Sum-rule bounds on the polarizability of GaO⁻

GaO⁻ has a bond of 1.72 Å, with z pointing from Ga to O. Ĥ is the Coulomb Hamiltonian of 8 electrons (32 more are frozen) in 8 orbitals: 9σ² 4π⁴ 10σ² of Hartree–Fock (RHF) in aug-cc-pVDZ, and the 4 virtual combinations spanning their coupled response to an electric field along z. Its rounded integrals define a finite-basis problem, not the continuum one. Energies are in Eh, with totals counted from E(RHF) = −1998.092 Eh. The Fock levels are 9σ −0.271 (61% on O), 4π −0.164 (85% on O), 10σ −0.106 (75% on Ga), v₁ 0.225, v₂ 0.380 and v₃ 0.501. Percentages are uncertified weights of orbitals on atoms and, below, of vectors in excitations i → a of the RHF determinant (only the largest are listed).

ψ is the lowest of 492 ¹A₁ states (in C₂v). An excited state n, at ω above it, has strength s = |⟨n|Z|ψ⟩|², where Z sums the electrons' coordinates. Bound α_zz = 2Σs/ω in atomic units, from the sums m_k = Σsωᵏ, which are expectation values in ψ, and a sharp floor under ω. Bounds are rounded outwards. Widths are taken from the printed bounds; other table entries, intermediate steps and diagnostics use unrounded values.

Z takes ψ into 491 excited ¹A₁ states, as 55% 10σ → v₁, 33% 4π → v₂ and 4.5% 9σ → v₃. The lowest (95% 10σ → v₁) has ω ≥ Δ = 0.172. Both ψ and Δ come from an untimed diagonalization, and are then verified. The sums are m₀ = 9.18524, m₁ = 2.37034, m₂ = 0.766819 and m₃ = 0.338624. Putting every ω at Δ gives Unsöld's α_zz ≤ 2m₀/Δ = 18.370/0.172 ≈ 107. The mean is a₁ = m₁/m₀ = 0.25806, so by convexity α_zz ≥ 18.370/0.25806 ≈ 71.1. With the variance b₁² = m₂/m₀ − a₁² ≈ 0.016889, the worst case is a 2×2 matrix with elements a₁, b₁ and a* that has one level at Δ. That needs a* = 0.172 + 0.016889/(0.25806 − 0.172) ≈ 0.3682, so α_zz ≤ 18.370/(0.25806 − 0.016889/0.3682) ≈ 86.6. From m₃ the true element is a₂ ≈ 0.6492, and 18.370/(0.25806 − 0.016889/0.6492) ≈ 79.1 is a lower bound again. In general the sums through m_2k fix k Lanczos steps, and α_zz = 2m₀/(a₁ − b₁²/(a₂ − b₂²/…)). As the derivatives of 1/ω alternate in sign, this is too low when cut off after a_k (Gauss), and too high when closed by the a* that puts a pole at Δ (Radau):
k | a_k | b_k | a* | α_zz ≥ | ≤ | width/middle
1 | 0.2581 | 0.1300 | 0.3682 | 71.1 | 86.6 | 20%
2 | 0.6492 | 0.4141 | 0.7824 | 79.1 | 84.0 | 6.0%
3 | 1.056 | 0.5487 | 1.273 | 82.2 | 83.7 | 1.8%
4 | 1.793 | 0.8564 | 1.582 | 83.11 | 83.55 | 0.53%
5 | 2.541 | 1.050 | 1.320 | 83.33 | 83.50 | 0.20%
6 | 2.424 | 1.536 | 2.310 | 83.405 | 83.485 | 0.096%
7 | 3.806 | 1.661 | 2.017 | 83.438 | 83.476 | 0.046%
8 | 4.077 | 1.811 | 1.764 | 83.449 | 83.470 | 0.025%

The 8 steps take 2 ms. At k = 2, Gauss puts the rounded strengths 8.418 at 0.219 and 0.768 at 0.688, and Radau 5.599 at 0.172, 3.501 at 0.374 and 0.085 at 1.143. The uncertified spectrum's main lines are 5.40 at 0.173 (95% 10σ → v₁), 2.16 at 0.329 (72% 4π → v₂) and 0.968 at 0.394 (53% 10σ → v₃). Radau's pole at Δ gives 78% of its bound, and the real level 75% of α_zz. The upper side has 11% of the unrounded slack. The oscillator strengths sum to 2m₁ = 4.74, against 8 active electrons.

For comparison, coupled Hartree–Fock with all electrons and all of aug-cc-pVDZ gives α_zz = 75.0 (uncertified). At a frequency ν < 0.172, 2/ω becomes 1/(ω − ν) + 1/(ω + ν). At k = 8, the ν² coefficient of α_zz lies in [2257.3, 2265.6], and α_zz(ν) in:
ν | k = 1 | k = 2 | k = 8
0.052 | [74.1, 94.3] | [83.7, 90.9] | [90.122, 90.172]
0.1 | [83.7, 125.2] | [99.5, 118.7] | [116.56, 116.90]
0.15 | [107, 324] | [147, 295] | [273.4, 283.4]

Changing Ga–O from 1.72 Å, with new orbitals:
Ga–O | Δ | m₀ | a₁ | b₁ | α_zz at k = 1 | at k = 8
1.50 Å | 0.157 | 8.544 | 0.2706 | 0.151 | [63.1, 82.7] | [80.031, 80.049]
2.00 Å | 0.172 | 10.36 | 0.2390 | 0.145 | [86.6, 105.8] | [101.981, 101.999]
2.30 Å | 0.124 | 10.95 | 0.1728 | 0.151 | [126, 164] | [157.568, 157.661]

So α_zz rises at each step from 1.50 Å to 2.30 Å.